Density-matrix bounds for ZnBr₂ as Br1–Zn–Br2 bends, (8e, 8o)

The model geometry is linear, with these bond lengths in Å: each Zn–Br 2.23. From there the angle Br1–Zn–Br2 is set to θ = 90°, 105°, 120°, 135°, 150°, 165° and 180°. At each point H is the Coulomb Hamiltonian of 8 electrons in the 8 natural orbitals of a ¹A₁ CASSCF/def2-SVP solution, with 46 inner orbitals (18 a₁, 6 a₂, 7 b₁, 15 b₂) kept full. This finite model is defined by its integrals in double precision, and its lower bounds say nothing about the continuum.

Orbitals at 165° (C2v labels; main atomic weights; outer means beyond the valence shells):
1 (b₁): π(Zn–Br); Br 4p 97%
2 (a₁): in-plane π(Zn–Br); Br 4p 97%
3 (b₂): σ(Zn–Br); Br 4p 91%
4 (a₁): σ(Zn–Br); Br 4p 70%, Zn 4s 19%
5 (a₁): partly outer
6 (b₂): outer
7 (a₁), 8 (b₁): partly outer Br d

E(θ) is H's lowest singlet eigenvalue, in millihartree (mEh) from −6921.894 hartree. The correlation energy will mean its depth below the restricted Hartree–Fock solution of H that is reached from Φ, the closed-shell determinant of these orbitals with most weight in that state. How do the lower bounds hold up along this path, and do MP2 or coupled cluster fall below them?

Energy bounds are rounded outwards (lower ones down, upper ones up), and MP2, CCSD and CCSD(T) energies towards E. The bounds' gaps, and the percentages that follow, come from the printed numbers.

⟨H⟩ is linear in the one- and two-electron density matrices (the moments), so its minimum under conditions that every state obeys is a lower bound, here certified in interval arithmetic. The minimizing moments are called the optimum. With annihilators a, occupations n = a†a and their total N, ⟨B†B⟩ ≥ 0 for any linear combination B of monomials aa (D), a†a† (Q) or a†a (G). For aaa (T1) or a†aa (T2), the three-electron terms cancel in ⟨B†B + BB†⟩ ≥ 0. The moments are spin-invariant, and obey the sum rules ⟨X(N − 8)⟩ = ⟨XS_z⟩ = 0 for X = 1 or a†a.

Full CI gives the trial state Ψ (¹A₁), which is numerically exact, so the gaps below are the lower bounds' own slack.
θ | natural occupations | weight of Φ | correlation energy | E ≤
90° | 1.99 1.99 1.98 1.98 0.02 0.02 0.01 0.01 | 0.97 | 35.7 | 43.548
105° | 1.99 1.99 1.98 1.98 0.02 0.01 0.01 0.01 | 0.97 | 34.9 | 11.878
120° | 1.99 1.99 1.98 1.98 0.02 0.01 0.01 0.01 | 0.97 | 34.3 | −7.050
135° | 1.99 1.99 1.98 1.98 0.02 0.01 0.01 0.01 | 0.98 | 33.7 | −19.906
150° | 1.99 1.99 1.98 1.98 0.02 0.01 0.01 0.01 | 0.98 | 33.3 | −28.420
165° | 1.99 1.99 1.98 1.98 0.02 0.01 0.01 0.01 | 0.98 | 33.0 | −33.261
180° | 1.99 1.99 1.98 1.98 0.02 0.01 0.01 0.01 | 0.98 | 32.9 | −34.823

Lower bounds, with each gap as a share of the correlation energy:
θ | DQ | DQG | DQG+T1 | DQG+T1+T2
90° | −111.9 (435%) | 39.60 (11%) | 42.473 (3.0%) | 43.497 (0.14%)
105° | −140.7 (437%) | 7.98 (11%) | 10.885 (2.8%) | 11.827 (0.15%)
120° | −157.4 (438%) | −10.92 (11%) | −7.991 (2.7%) | −7.102 (0.15%)
135° | −168.7 (442%) | −23.77 (11%) | −20.813 (2.7%) | −19.958 (0.15%)
150° | −176.1 (443%) | −32.28 (12%) | −29.300 (2.6%) | −28.473 (0.16%)
165° | −180.4 (446%) | −37.11 (12%) | −34.117 (2.6%) | −33.314 (0.16%)
180° | −181.8 (447%) | −38.67 (12%) | −35.667 (2.6%) | −34.877 (0.16%)
mean seconds | 0.05 | 0.09 | 0.2 | 1.4

Next is the DQG optimum, uncertified. An eigenvalue is the least value of a condition's mean square over B with coefficients of norm 1 (– if above −10⁻⁵).
θ | DQG gap | largest difference from Ψ's occupations | T1 eigenvalue | T2 eigenvalue | gap closed by T1
90° | 3.948 | 0.0031 | −0.0035 | −0.0048 | 73%
105° | 3.898 | 0.0029 | −0.0036 | −0.0047 | 75%
120° | 3.87 | 0.0028 | −0.0036 | −0.0046 | 76%
135° | 3.864 | 0.0027 | −0.0036 | −0.0045 | 77%
150° | 3.86 | 0.0026 | −0.0036 | −0.0044 | 77%
165° | 3.849 | 0.0026 | −0.0035 | −0.0044 | 78%
180° | 3.847 | 0.0025 | −0.0035 | −0.0044 | 78%

At 90°, where the DQG gap is largest in mEh, Ψ has the leading weights |22220000⟩ 0.973, |22111100⟩ 0.0070, |22202000⟩ 0.0032 (digits are occupations of that point's natural orbitals, in order). The DQG optimum violates T1, for example on orbitals 2 [π(Zn–Br)], 3 [σ(Zn–Br)] and 7 [partly outer]. Take B₁ = a₇↑a₃↓a₃↑ and B₂ = a₇↑a₂↓a₂↑ (braces are anticommutators).
rounded mean of | Ψ | DQG
{B₁†, B₁} = n₃↑n₃↓n₇↑ + (1−n₃↑)(1−n₃↓)(1−n₇↑) = 1 − n₃↑ − n₃↓ − n₇↑ + n₃↑n₃↓ + n₃↑n₇↑ + n₃↓n₇↑ | 0.0065 | 0.0053
{B₂†, B₂} = n₂↑n₂↓n₇↑ + (1−n₂↑)(1−n₂↓)(1−n₇↑) | 0.0011 | −0.0003
{B₁†, B₂} = [n₇↑ + (1−n₇↑)]a†₃↑a†₃↓a₂↓a₂↑ = a†₃↑a†₃↓a₂↓a₂↑ | 0.0014 | 0.0028
The last column's −0.0003 for B₂ is already impossible, and the cross term makes it worse. For B = B₁ − 2B₂, ⟨B†B + BB†⟩ = 0.0053 − 4×0.0003 − 4×0.0028 = −0.0071, against 0.0053 in Ψ. Alone, this 2×2 block gives E ≥ 39.68, closing 2.0% of the gap.

That optimum also violates T2, for example on orbitals 3 [σ(Zn–Br)], 4 [mixed], 5 [σ*(Zn–Br)] and 6 [partly outer]. Take B₁ = a†₃↓a₅↑a₄↑ and B₂ = a†₄↓a₆↑a₄↑.
rounded mean of | Ψ | DQG
{B₁†, B₁} = (1−n₃↓)n₄↑n₅↑ + n₃↓(1−n₄↑)(1−n₅↑) = n₃↓ − n₃↓n₄↑ − n₃↓n₅↑ + n₄↑n₅↑ | 0.0064 | 0.0029
{B₂†, B₂} = n₄↑(1−n₄↓)n₆↑ + (1−n₄↑)n₄↓(1−n₆↑) | 0.0031 | 0.0003
{B₁†, B₂} = −[n₄↑ + (1−n₄↑)]a†₄↓a†₅↑a₆↑a₃↓ = −a†₄↓a†₅↑a₆↑a₃↓ | 0.0035 | 0.0027
In the last column the cross term's size exceeds the Cauchy–Schwarz limit √(0.0029×0.0003) = 0.0009. For B = B₁ − B₂, ⟨B†B + BB†⟩ = 0.0029 + 0.0003 − 2×0.0027 = −0.0022, against 0.0025 in Ψ. Alone, this 2×2 block gives E ≥ 39.67, closing 1.8% of the gap.

At 165°, Ψ has the leading weights |22220000⟩ 0.977, |22111100⟩ 0.0054, |22022000⟩ 0.0025. The DQG optimum violates T1, for example on orbitals 3, 4 [σ(Zn–Br)], 5 [partly outer] and 6 [outer]. Take B₁ = a₅↓a₅↑a₃↑ and B₂ = a₆↓a₅↑a₄↑.
rounded mean of | Ψ | DQG
{B₁†, B₁} = n₃↑n₅↑n₅↓ + (1−n₃↑)(1−n₅↑)(1−n₅↓) = 1 − n₃↑ − n₅↑ − n₅↓ + n₃↑n₅↑ + n₃↑n₅↓ + n₅↑n₅↓ | 0.0056 | 0.0013
{B₂†, B₂} = n₄↑n₅↑n₆↓ + (1−n₄↑)(1−n₅↑)(1−n₆↓) | 0.0034 | 0.0002
{B₁†, B₂} = [n₅↑ + (1−n₅↑)]a†₃↑a†₅↓a₆↓a₄↑ = a†₃↑a†₅↓a₆↓a₄↑ | 0.0027 | 0.0020
In the last column the cross term's size exceeds the Cauchy–Schwarz limit √(0.0013×0.0002) = 0.0005. For B = B₁ − B₂, ⟨B†B + BB†⟩ = 0.0013 + 0.0002 − 2×0.0020 = −0.0025, against 0.0036 in Ψ. Alone, this 2×2 block gives E ≥ −36.97, closing 3.6% of the gap.

That optimum also violates T2, for example on orbitals 3, 4 [σ(Zn–Br)], 5 [partly outer] and 6 [outer]. Take B₁ = a†₄↓a₅↑a₃↑ and B₂ = a†₃↓a₆↑a₃↑.
rounded mean of | Ψ | DQG
{B₁†, B₁} = n₃↑(1−n₄↓)n₅↑ + (1−n₃↑)n₄↓(1−n₅↑) = n₄↓ − n₃↑n₄↓ + n₃↑n₅↑ − n₄↓n₅↑ | 0.0054 | 0.0021
{B₂†, B₂} = n₃↑(1−n₃↓)n₆↑ + (1−n₃↑)n₃↓(1−n₆↑) | 0.0024 | −0.0004
{B₁†, B₂} = −[n₃↑ + (1−n₃↑)]a†₃↓a†₅↑a₆↑a₄↓ = −a†₃↓a†₅↑a₆↑a₄↓ | −0.0027 | −0.0020
The last column's −0.0004 for B₂ is already impossible, and the cross term makes it worse. For B = B₁ + B₂, ⟨B†B + BB†⟩ = 0.0021 − 0.0004 − 2×0.0020 = −0.0023, against 0.0024 in Ψ. Alone, this 2×2 block gives E ≥ −36.99, closing 3.1% of the gap.

At 180°, Ψ has the leading weights |22220000⟩ 0.977, |22111100⟩ 0.0053, |22022000⟩ 0.0025. The DQG optimum violates T1, for example on orbitals 3, 4 [σ(Zn–Br)], 5 [partly outer] and 6 [outer]. Take B₁ = a₅↓a₅↑a₃↑ and B₂ = a₆↓a₅↑a₄↑.
rounded mean of | Ψ | DQG
{B₁†, B₁} = n₃↑n₅↑n₅↓ + (1−n₃↑)(1−n₅↑)(1−n₅↓) = 1 − n₃↑ − n₅↑ − n₅↓ + n₃↑n₅↑ + n₃↑n₅↓ + n₅↑n₅↓ | 0.0055 | 0.0013
{B₂†, B₂} = n₄↑n₅↑n₆↓ + (1−n₄↑)(1−n₅↑)(1−n₆↓) | 0.0033 | 0.0001
{B₁†, B₂} = [n₅↑ + (1−n₅↑)]a†₃↑a†₅↓a₆↓a₄↑ = a†₃↑a†₅↓a₆↓a₄↑ | 0.0026 | 0.0019
In the last column the cross term's size exceeds the Cauchy–Schwarz limit √(0.0013×0.0001) = 0.0004. For B = B₁ − B₂, ⟨B†B + BB†⟩ = 0.0013 + 0.0001 − 2×0.0019 = −0.0024, against 0.0036 in Ψ. Alone, this 2×2 block, the better of two tried, gives E ≥ −38.52, closing 3.9% of the gap.

MP2, CCSD (iterated from the CISD amplitudes) and CCSD(T) are floating-point values for the same H, on the restricted Hartree–Fock solution that Φ relaxes to.
θ | HOMO–LUMO gap (hartree) | MP2 | CCSD | CCSD(T)
90° | 0.67 | 50.2 | 43.641 | 43.589
105° | 0.69 | 18.3 | 11.960 | 11.916
120° | 0.70 | −0.9 | −6.976 | −7.014
135° | 0.71 | −13.9 | −19.839 | −19.872
150° | 0.72 | −22.5 | −28.357 | −28.386
165° | 0.73 | −27.5 | −33.202 | −33.228
180° | 0.73 | −29.1 | −34.765 | −34.791
All the values shown lie above the upper bounds, and so above E.

One point's lower bound and another's upper bound enclose E(90°) − E(180°), which the trial energies put at 78.371.
conditions | at least | at most | width over that
DQG | 39.60 − (−34.823) = 74.423 | 43.548 − (−38.67) = 82.218 | 9.9%
DQG+T1 | 42.473 − (−34.823) = 77.296 | 43.548 − (−35.667) = 79.215 | 2.4%
DQG+T1+T2 | 43.497 − (−34.823) = 78.32 | 43.548 − (−34.877) = 78.425 | 0.13%
DQG+T1 proves that 180° is the lowest of these points in this orbital space, whereas DQG cannot rule out 165°.